A lower bound worked in full for H₂BNHCHO with B–N at 2.8 Å, (4e, 4o)

The model geometry is planar Cs, with these bond lengths in Å: C–O 1.20; C–N 1.40; B–N 1.42; C–H1 1.11; N–H2 1.01; B–H3 1.20; B–H4 1.20. Angles: B–N–C 126°, O–C–N 126°, H2–N–C 114°, H1–C–N 112°, H3–B–N 120°, H4–B–N 117°. Dihedrals: B–N–C–O 0°, H3–B–N–C 0°. From there B–N is set to 2.8 Å, the pieces moving rigidly. H is the Coulomb Hamiltonian of 4 electrons in the 4 natural orbitals of a ¹A′ CASSCF/6-31G solution, with 13 inner orbitals (12 a′, 1 a″) kept full.

Orbitals (Cs labels; main atomic weights):
1 (a″): π on N; N 2p 82%, O 2p 13%
2 (a′): σ(B–N); N 2p 52%, B 2p 26%
3 (a′): σ*(B–N); B 2p 49%, N 2p 26%
4 (a″): π*(C–O, C–N); C 2p 39%, O 2p 14%, non-valence 31%

With E_pq = Σ_σ a†_pσ a_qσ, and leaving out the constant energy of the nuclei and inner orbitals, H = Σ h_pq E_pq + ½ Σ (pq|rs)(E_pq E_rs − δ_qr E_ps). The integrals below, rounded to whole millihartrees (mEh), define this finite model, whose lower bounds say nothing about the continuum. Those not related to them by permutation symmetry are zero.
h₁₁ = −1735, h₂₂ = −1705, h₃₃ = −1338, h₄₄ = −1030, h₁₄ = 383, h₂₃ = −449
(11|11) = 539, (22|22) = 481, (33|33) = 447, (44|44) = 466, (11|22) = 423, (11|33) = 361, (11|44) = 473, (22|33) = 438, (22|44) = 368, (33|44) = 321
(12|12) = 27, (13|13) = 16, (14|14) = 135, (23|23) = 170, (24|24) = 12, (34|34) = 13
(11|14) = −153, (11|23) = 165, (12|13) = 19, (12|24) = −12, (12|34) = −16, (13|24) = −12, (13|34) = −12, (14|22) = −120, (14|23) = −87, (14|33) = −103, (14|44) = −109, (22|23) = 112, (23|33) = 45, (23|44) = 140, (24|34) = 10

Enclose its lowest singlet energy E by a trial state and a certificate short enough to check.

Energy bounds are rounded outwards (lower ones down, upper ones up), and floors on eigenvalues and the certificate's constant are rounded down. Gaps come from the printed energies.

The determinant Φ with occupations |2200⟩ has E₀ = 2h₁₁ + 2h₂₂ + (11|11) + (22|22) + 4(11|22) − 2(12|12) = −4222. These orthogonal functions have its spin:
E₃₂²Φ/2, with coupling to Φ (23|23) = 170, lies −2h₂₂ + 2h₃₃ − (22|22) + (33|33) − 4(11|22) + 4(11|33) + 2(12|12) − 2(13|13) = 474 above it
E₄₁²Φ/2, with coupling to Φ (14|14) = 135, lies −2h₁₁ + 2h₄₄ − (11|11) + (44|44) − 4(11|22) + 4(22|44) + 2(12|12) − 2(24|24) = 1147 above it
E₃₂E₄₁Φ, with squared norm 4 and coupling to Φ −2(13|24) + 4(14|23) = −324
E₃₁²E₄₂²Φ/4, with coupling to Φ 0
On Φ and these, H − E₀ has the lower triangle [0; 170, 474; 135, 0, 1147; −324, −316, −316, 4276; 0, 135, 170, −324, 1657]. The coefficients 1, −0.29, −0.1, 0.05, 0.04 give E ≤ −4222 − 86.7894/1.1057 ≤ −4300.49. Full CI, which is numerically exact, gives E ≤ −4302.792, so the correlation energy E₀ − E is 80.792 mEh.

On 4 electrons, H is a sum over pairs of K = (h + h′)/3 + v, where h and h′ act on the pair's two electrons and v is their repulsion. A singlet has on average 3 singlet and 3 triplet pairs. Each costs at least K's lowest eigenvalue for its spin (the D condition). The normalized pair 11 has 2×(−1735)/3 + 539 = −617.7, and 12 has (−1735 − 1705)/3 + 423 ± 27. Here are K's blocks, as rounded lower triangles, each with a floor on its eigenvalues that was proved by exact elimination.
Singlet 11, 14, 22, 23, 33, 44: [−617.7; −35.8, −313.7; 27.0, −17.0, −655.7; 26.9, −28.0, −53.3, −406.3; 16.0, −17.0, 170.0, −148.0, −445.0; 135.0, 26.4, 12.0, 14.1, 13.0, −220.7] ≥ −754.1
Singlet 12, 13, 24, 34: [−696.7; 34.3, −647.3; −4.3, −103.0, −531.7; −99.0, 12.7, 0.3, −455.3] ≥ −753.1
Triplet 12, 13, 24, 34: [−750.7; −3.7, −679.3; −19.7, 71.0, −555.7; 75.0, −36.7, −19.7, −481.3] ≥ −772.7
Triplet 14, 23: [−583.7; −4.0, −746.3] ≥ −746.5
So E ≥ −3×754.1 − 3×772.7 = −4580.4, a gap of 344% of the correlation energy.

Holes give the Q condition. The full shell has the Fock elements F₁₁ = −1735 + 539 + 2×423 − 27 + 2×361 − 16 + 2×473 − 135 = 1140, F₂₂ = −1705 + 481 + 2×423 − 27 + 2×438 − 170 + 2×368 − 12 = 1025, F₃₃ = −1338 + 447 + 2×361 − 16 + 2×438 − 170 + 2×321 − 13 = 1150, F₄₄ = −1030 + 466 + 2×473 − 135 + 2×368 − 12 + 2×321 − 13 = 1600, F₁₄ = −301 and F₂₃ = 289, and the energy tr(h + F) = −893. Its 4 holes have −F for h and the same repulsion, and form 3 singlet and 3 triplet pairs.
Singlet 11, 14, 22, 23, 33, 44: [−221.0; −74.5, −305.3; 27.0, −17.0, −202.3; 26.9, −28.0, 22.2, −117.0; 16.0, −17.0, 170.0, −72.6, −319.7; 135.0, −12.3, 12.0, 14.1, 13.0, −600.7] ≥ −644.5
Singlet 12, 13, 24, 34: [−271.7; 87.7, −386.3; −31.7, −103.0, −495.0; −99.0, −14.7, 53.7, −582.7] ≥ −634.8
Triplet 12, 13, 24, 34: [−325.7; 49.7, −418.3; 7.7, 71.0, −519.0; 75.0, −9.3, 33.7, −608.7] ≥ −643.2
Triplet 14, 23: [−575.3; −4.0, −457.0] ≥ −575.5
So E ≥ −893 − 3×644.5 − 3×643.2 = −4756.1, a gap of 561%.

Subtracting squares first does better. Let γ_pq = ⟨E_pq⟩ and Γ_pq,rs = Σ_στ ⟨a†_pσ a†_qτ a_sτ a_rσ⟩ = Γ_qp,sr = Γ_rs,pq in a real state, so that ⟨H⟩ = Σ h_pq γ_pq + ½ Σ (pr|qs) Γ_pq,rs. ‖B‖² is ⟨B†B⟩ summed over any spin components, P†_pq = a†_p↑a†_q↓ + a†_q↑a†_p↓ (one term if p = q), and σ_pq = a†_p σ a_q with Pauli's matrices.
s₁ = ‖E₂₃ − 0.78E₁₄ + 0.39E₃₂ − 0.21E₄₁‖² = 0.0441γ₁₁ + 0.1521γ₂₂ + γ₃₃ + 0.6084γ₄₄ + 0.6525Γ₁₄,₄₁ + 1.1521Γ₂₃,₃₂ + 0.3276Γ₁₁,₄₄ − 1.0284Γ₁₂,₄₃ − 1.7238Γ₁₃,₄₂ + 0.78Γ₂₂,₃₃
s₂ = ‖P†₁₁ − 0.24P†₁₄ + 0.16P†₂₃ + 0.11P†₄₄‖² = 1.1785 − 1.0576γ₁₁ − 0.0256γ₂₂ − 0.0256γ₃₃ − 0.0697γ₄₄ + 0.5328γ₁₄ + 0.5Γ₁₁,₁₁ + 0.0576Γ₁₄,₁₄ + 0.0576Γ₁₄,₄₁ + 0.0256Γ₂₃,₂₃ + 0.0256Γ₂₃,₃₂ + 0.00605Γ₄₄,₄₄ − 0.48Γ₁₁,₁₄ + 0.32Γ₁₁,₂₃ + 0.11Γ₁₁,₄₄ − 0.0768Γ₁₄,₂₃ − 0.0768Γ₁₄,₃₂ − 0.0528Γ₁₄,₄₄ + 0.0352Γ₂₃,₄₄
s₃ = ‖P†₁₂ + 0.62P†₁₃ − 0.13P†₃₄‖² = 2.8026 − 1.3844γ₁₁ − γ₂₂ − 0.4013γ₃₃ − 0.0169γ₄₄ + 0.1612γ₁₄ − 1.24γ₂₃ + Γ₁₂,₁₂ + Γ₁₂,₂₁ + 0.3844Γ₁₃,₁₃ + 0.3844Γ₁₃,₃₁ + 0.0169Γ₃₄,₃₄ + 0.0169Γ₃₄,₄₃ + 1.24Γ₁₂,₁₃ + 1.24Γ₁₂,₃₁ − 0.26Γ₁₂,₃₄ − 0.26Γ₁₂,₄₃ − 0.1612Γ₁₃,₃₄ − 0.1612Γ₁₃,₄₃
s₄ = ‖P†₂₂ + 0.31P†₃₃ + 0.17P†₁₁ − 0.07P†₁₄‖² = 1.1348 − 0.0338γ₁₁ − γ₂₂ − 0.0961γ₃₃ − 0.0049γ₄₄ + 0.0238γ₁₄ + 0.01445Γ₁₁,₁₁ + 0.0049Γ₁₄,₁₄ + 0.0049Γ₁₄,₄₁ + 0.5Γ₂₂,₂₂ + 0.04805Γ₃₃,₃₃ − 0.0238Γ₁₁,₁₄ + 0.17Γ₁₁,₂₂ + 0.0527Γ₁₁,₃₃ − 0.14Γ₁₄,₂₂ − 0.0434Γ₁₄,₃₃ + 0.31Γ₂₂,₃₃
s₅ = ‖σ₂₂ + 0.28σ₁₄‖² = 3γ₂₂ + 0.2352γ₄₄ − 0.1568Γ₁₄,₁₄ − 0.0784Γ₁₄,₄₁ − 3Γ₂₂,₂₂ − 1.12Γ₁₂,₂₄ − 0.56Γ₁₂,₄₂
s₆ = ‖E₁₄ − 0.13E₃₂ + 0.12E₄₁ + 0.1E₃₃‖² = 0.0144γ₁₁ + 0.0169γ₂₂ + 0.01γ₃₃ + γ₄₄ − 0.026γ₂₃ + 1.0144Γ₁₄,₄₁ + 0.0169Γ₂₃,₃₂ + 0.01Γ₃₃,₃₃ + 0.24Γ₁₁,₄₄ − 0.26Γ₁₂,₄₃ − 0.0312Γ₁₃,₄₂ + 0.224Γ₁₃,₄₃ − 0.026Γ₂₃,₃₃
s₇ = ‖P†₂₂ + 0.3P†₃₃ − 0.14P†₂₃‖² = 1.1292 − 1.0196γ₂₂ − 0.1096γ₃₃ + 0.364γ₂₃ + 0.5Γ₂₂,₂₂ + 0.0196Γ₂₃,₂₃ + 0.0196Γ₂₃,₃₂ + 0.045Γ₃₃,₃₃ − 0.28Γ₂₂,₂₃ + 0.3Γ₂₂,₃₃ − 0.084Γ₂₃,₃₃
s₈ = ‖P†₁₃ − 0.6P†₁₂ + 0.12P†₃₄‖² = 2.7488 − 1.36γ₁₁ − 0.36γ₂₂ − 1.0144γ₃₃ − 0.0144γ₄₄ − 0.24γ₁₄ + 1.2γ₂₃ + 0.36Γ₁₂,₁₂ + 0.36Γ₁₂,₂₁ + Γ₁₃,₁₃ + Γ₁₃,₃₁ + 0.0144Γ₃₄,₃₄ + 0.0144Γ₃₄,₄₃ − 1.2Γ₁₂,₁₃ − 1.2Γ₁₂,₃₁ − 0.144Γ₁₂,₃₄ − 0.144Γ₁₂,₄₃ + 0.24Γ₁₃,₃₄ + 0.24Γ₁₃,₄₃
s₉ = ‖P†₂₃ − 0.57P†₁₄ − 0.29P†₁₁ − 0.1P†₄₄‖² = 2.7439 − 0.409γ₁₁ − γ₂₂ − γ₃₃ − 0.3349γ₄₄ − 0.4446γ₁₄ + 0.04205Γ₁₁,₁₁ + 0.3249Γ₁₄,₁₄ + 0.3249Γ₁₄,₄₁ + Γ₂₃,₂₃ + Γ₂₃,₃₂ + 0.005Γ₄₄,₄₄ + 0.3306Γ₁₁,₁₄ − 0.58Γ₁₁,₂₃ + 0.029Γ₁₁,₄₄ − 1.14Γ₁₄,₂₃ − 1.14Γ₁₄,₃₂ + 0.114Γ₁₄,₄₄ − 0.2Γ₂₃,₄₄

In ⟨H⟩ − 87s₁ − 178s₂ − 37.2s₃ − 138s₄ − 16.2s₅ − 219s₆ − 48.1s₇ − 11.8s₈ − 21s₉, these coefficients change:
constant: −1.1785×178 − 2.8026×37.2 − 1.1348×138 − 1.1292×48.1 − 2.7488×11.8 − 2.7439×21 ≥ −615.01
γ₁₁: −1735 − 0.0441×87 + 1.0576×178 + 1.3844×37.2 + 0.0338×138 − 0.0144×219 + 1.36×11.8 + 0.409×21 ≈ −1472.94
γ₂₂: −1705 − 0.1521×87 + 0.0256×178 + 37.2 + 138 − 3×16.2 − 0.0169×219 + 1.0196×48.1 + 0.36×11.8 + 21 ≈ −1516.49
γ₃₃: −1338 − 87 + 0.0256×178 + 0.4013×37.2 + 0.0961×138 − 0.01×219 + 0.1096×48.1 + 1.0144×11.8 + 21 ≈ −1356.2
γ₄₄: −1030 − 0.6084×87 + 0.0697×178 + 0.0169×37.2 + 0.0049×138 − 0.2352×16.2 − 219 + 0.0144×11.8 + 0.3349×21 ≈ −1284.83
γ₁₄: 766 − 0.5328×178 − 0.1612×37.2 − 0.0238×138 + 0.24×11.8 + 0.4446×21 ≈ 674.05
γ₂₃: −898 + 1.24×37.2 + 0.026×219 − 0.364×48.1 − 1.2×11.8 ≈ −877.85
Γ₁₁,₁₁: 269.5 − 0.5×178 − 0.01445×138 − 0.04205×21 ≈ 177.62
Γ₁₂,₁₂: 423 − 37.2 − 0.36×11.8 ≈ 381.55
Γ₁₂,₂₁: 27 − 37.2 − 0.36×11.8 ≈ −14.45
Γ₁₃,₁₃: 361 − 0.3844×37.2 − 11.8 ≈ 334.9
Γ₁₃,₃₁: 16 − 0.3844×37.2 − 11.8 ≈ −10.1
Γ₁₄,₁₄: 473 − 0.0576×178 − 0.0049×138 + 0.1568×16.2 − 0.3249×21 ≈ 457.79
Γ₁₄,₄₁: 135 − 0.6525×87 − 0.0576×178 − 0.0049×138 + 0.0784×16.2 − 1.0144×219 − 0.3249×21 ≈ −160.4
Γ₂₂,₂₂: 240.5 − 0.5×138 + 3×16.2 − 0.5×48.1 = 196.05
Γ₂₃,₂₃: 438 − 0.0256×178 − 0.0196×48.1 − 21 ≈ 411.5
Γ₂₃,₃₂: 170 − 1.1521×87 − 0.0256×178 − 0.0169×219 − 0.0196×48.1 − 21 ≈ 39.57
Γ₃₃,₃₃: 223.5 − 0.04805×138 − 0.01×219 − 0.045×48.1 ≈ 212.51
Γ₃₄,₃₄: 321 − 0.0169×37.2 − 0.0144×11.8 ≈ 320.2
Γ₃₄,₄₃: 13 − 0.0169×37.2 − 0.0144×11.8 ≈ 12.2
Γ₄₄,₄₄: 233 − 0.00605×178 − 0.005×21 ≈ 231.82
Γ₁₁,₁₄: −306 + 0.48×178 + 0.0238×138 − 0.3306×21 ≈ −224.22
Γ₁₁,₂₂: 27 − 0.17×138 = 3.54
Γ₁₁,₂₃: 38 − 0.32×178 + 0.58×21 = −6.78
Γ₁₁,₃₃: 16 − 0.0527×138 ≈ 8.73
Γ₁₁,₄₄: 135 − 0.3276×87 − 0.11×178 − 0.24×219 − 0.029×21 ≈ 33.75
Γ₁₂,₁₃: 330 − 1.24×37.2 + 1.2×11.8 ≈ 298.03
Γ₁₂,₂₄: −24 + 1.12×16.2 ≈ −5.86
Γ₁₂,₃₁: 38 − 1.24×37.2 + 1.2×11.8 ≈ 6.03
Γ₁₂,₃₄: −24 + 0.26×37.2 + 0.144×11.8 ≈ −12.63
Γ₁₂,₄₂: −240 + 0.56×16.2 ≈ −230.93
Γ₁₂,₄₃: −174 + 1.0284×87 + 0.26×37.2 + 0.26×219 + 0.144×11.8 ≈ −16.22
Γ₁₃,₃₄: −24 + 0.1612×37.2 − 0.24×11.8 ≈ −20.84
Γ₁₃,₄₂: −174 + 1.7238×87 + 0.0312×219 ≈ −17.2
Γ₁₃,₄₃: −206 + 0.1612×37.2 − 0.224×219 − 0.24×11.8 ≈ −251.89
Γ₁₄,₂₂: −24 + 0.14×138 = −4.68
Γ₁₄,₂₃: −32 + 0.0768×178 + 1.14×21 ≈ 5.61
Γ₁₄,₃₂: −24 + 0.0768×178 + 1.14×21 ≈ 13.61
Γ₁₄,₃₃: −24 + 0.0434×138 ≈ −18.01
Γ₁₄,₄₄: −218 + 0.0528×178 − 0.114×21 ≈ −211
Γ₂₂,₂₃: 224 + 0.28×48.1 ≈ 237.47
Γ₂₂,₃₃: 170 − 0.78×87 − 0.31×138 − 0.3×48.1 = 44.93
Γ₂₃,₃₃: 90 + 0.026×219 + 0.084×48.1 ≈ 99.73
Γ₂₃,₄₄: 20 − 0.0352×178 + 0.2×21 ≈ 17.93
Sharing each, unrounded, among its equal moments gives new integrals, and a new K.
Singlet 11, 14, 22, 23, 33, 44: [−626.71; 0.33, −621.87; 3.54, −3.31, −618.89; −4.79, 9.61, −39.00, −506.50; 8.73, −12.74, 44.93, −136.39, −479.11; 33.75, 9.68, 12.00, 12.68, 13.00, −392.91] ≥ −632.39
Singlet 12, 13, 24, 34: [−629.37; 5.72, −618.25; −6.05, −24.60, −553.77; −14.42, −24.02, 3.69, −547.94] ≥ −632.23
Triplet 12, 13, 24, 34: [−600.47; −0.31, −598.05; 0.19, −7.40, −577.77; 1.79, 3.19, −16.31, −572.34] ≥ −600.71
Triplet 14, 23: [−301.06; −4.00, −585.63] ≥ −585.69
So E ≥ −615.01 − 3×632.39 − 3×600.71 = −4314.31, a gap of 14%, and with the short trial state −4314.31 ≤ E ≤ −4300.49.

What each square buys, with the weights optimized afresh each time:
square | E ≥ with those up to it | E ≥ with all but it
s₁ | −4498.5 | −4437.7
s₂ | −4420.7 | −4400.6
s₃ | −4401.2 | −4355.8
s₄ | −4377.1 | −4372.0
s₅ | −4345.9 | −4364.7
s₆ | −4326.3 | −4345.6
s₇ | −4318.9 | −4323.9
s₈ | −4318.0 | −4318.1
s₉ | −4313.9 | −4318.0

A semidefinite program over all squares of aa, a†a† and a†a (DQG) certifies −4305.83 (a gap of 3.8%, in 0.03 s). Adding T1 and T2′, the sums of two squares of cubic operators whose three-electron terms cancel, gives −4302.958 (a gap of 0.21%, in 0.07 s).